How low can the lattice energy of rigid-ion GeF₄ be, over all crystal structures?

Ions are modelled as classical hard spheres with central point charges: Ge⁴⁺ of radius 0.5 Å and F⁻ of radius 1.35 Å. Two ions that don't overlap have the energy Z_i Z_j/r, with r in Å, so the unit is e²/(4πε₀ Å), about 14.4 eV. The radii only define a model, which needn't reproduce a real compound. Bound E₀, the infimum of the Ewald energy per formula unit over all periodic arrangements with the composition GeF₄, at any density and with any cell.

Bounds are rounded outwards (lower ones down, upper ones up). Gaps and the bounds on M come from the printed energy bounds.

Onsager spreads each charge over its ion's surface. By Newton's theorem no pair energy changes, and the total with the self-energies Z²/(2R) is a nonnegative field energy. So E₀ ≥ −(16/0.5 + 4/1.35)/2 ≈ −(32 + 2.963)/2 ≥ −17.5. Shells of like sign may overlap, since that only lowers their repulsion. So the cations' shells can grow by δ if the anions' shrink by δ. The best δ solves 16/(0.5 + δ)² = 4/(1.35 − δ)², and δ = 0.73 gives E₀ ≥ −(16/1.23 + 4/0.62)/2 ≈ −(13.0081 + 6.4516)/2 ≥ −9.73.

The contact distances are Ge–Ge 1, Ge–F 1.85, F–F 2.7, and the radius ratio is 0.37. Each structure type (or its antitype) below has its free parameters tuned within a range and is shrunk until ions touch. Only the nearest shells are listed.
type | F around Ge | touching, to 0.5% | volume (Å³) | E, at most
SnF₄ (c/a = 2) | 6 at 1.91, 8 at 3.31 | F–F | 55.7 | −7.267
SiF₄ | 4 at 1.85, 4 at 2.68 | Ge–F, F–F | 71.8 | −7.023
The first is I4/mmm with a = 3.818 and c/a = 2, Ge at (0, 0, 0), F at (0, 1/2, 0) and (0, 0, 0.25).
The SnF₄ type lies 2.463 above the better smearing bound. No shells overlap in it, so all of that is field energy.

More generally, replace each pair energy by a smooth h_ij(r) that is no larger beyond contact. If the matrix of Fourier transforms ĥ_ij(k) is positive semidefinite, the sum of h over all pairs and self-pairs is a sum of squares over k, so E₀ ≥ −[h_GeGe(0) + 4h_FF(0)]/2. A semidefinite program takes h_ij as a Gaussian-smoothed pair energy plus a polynomial in r² times a Gaussian, and interval arithmetic verifies it. Its dual is the relaxed optimum, a set of neighbour shells (uncertified, and counted only above 0.02 neighbours) that no crystal need have. Gaps are relative to the best lattice energy found.
method | F touching Ge | h_GeGe(0), h_FF(0) | lower bound | gap | seconds (per Gaussian width)
ionic radii | – | 32.000, 0.741 | −17.5 | 141% | –
shifted radii | – | 13.008, 1.613 | −9.73 | 34% | –
degree 3 | 6.79 | 9.1859, 1.6002 | −7.794 | 7.3% | 0.4
degree 7 | 6.48 | 9.1748, 1.5426 | −7.673 | 5.6% | 0.9
degree 15 | 6.45 | 9.176, 1.537 | −7.662 | 5.4% | 2.1
degree 23 | 6.44 | 9.175, 1.537 | −7.662 | 5.4% | 4.1
So −7.662 ≤ E₀ ≤ −7.267.

nearest shells | relaxed optimum | SnF₄ type
Ge around Ge | 4.51 at 3.91, 12.1 at 5.04 | 4 at 3.82, 8 at 4.68
F around Ge | 6.44 at 1.85, 28 at 4.06 | 6 at 1.91, 8 at 3.31
F around F | 11.4 at 2.70, 17.3 at 4.23 | 12 at 2.70, 6 at 3.82
Without the hard cores between like charges, the bound falls to −8.79, and the optimum has F–F pairs at 1.62.

Write E = −4M/1.85, so that M is an effective Madelung constant at the contact distance. The SnF₄ type has M ≥ 3.360, and no arrangement of these ions has M > 3.544. Its unlike ions are held 1.9092 apart, and referred to that distance its unrounded energy gives the usual Madelung constant 3.4685.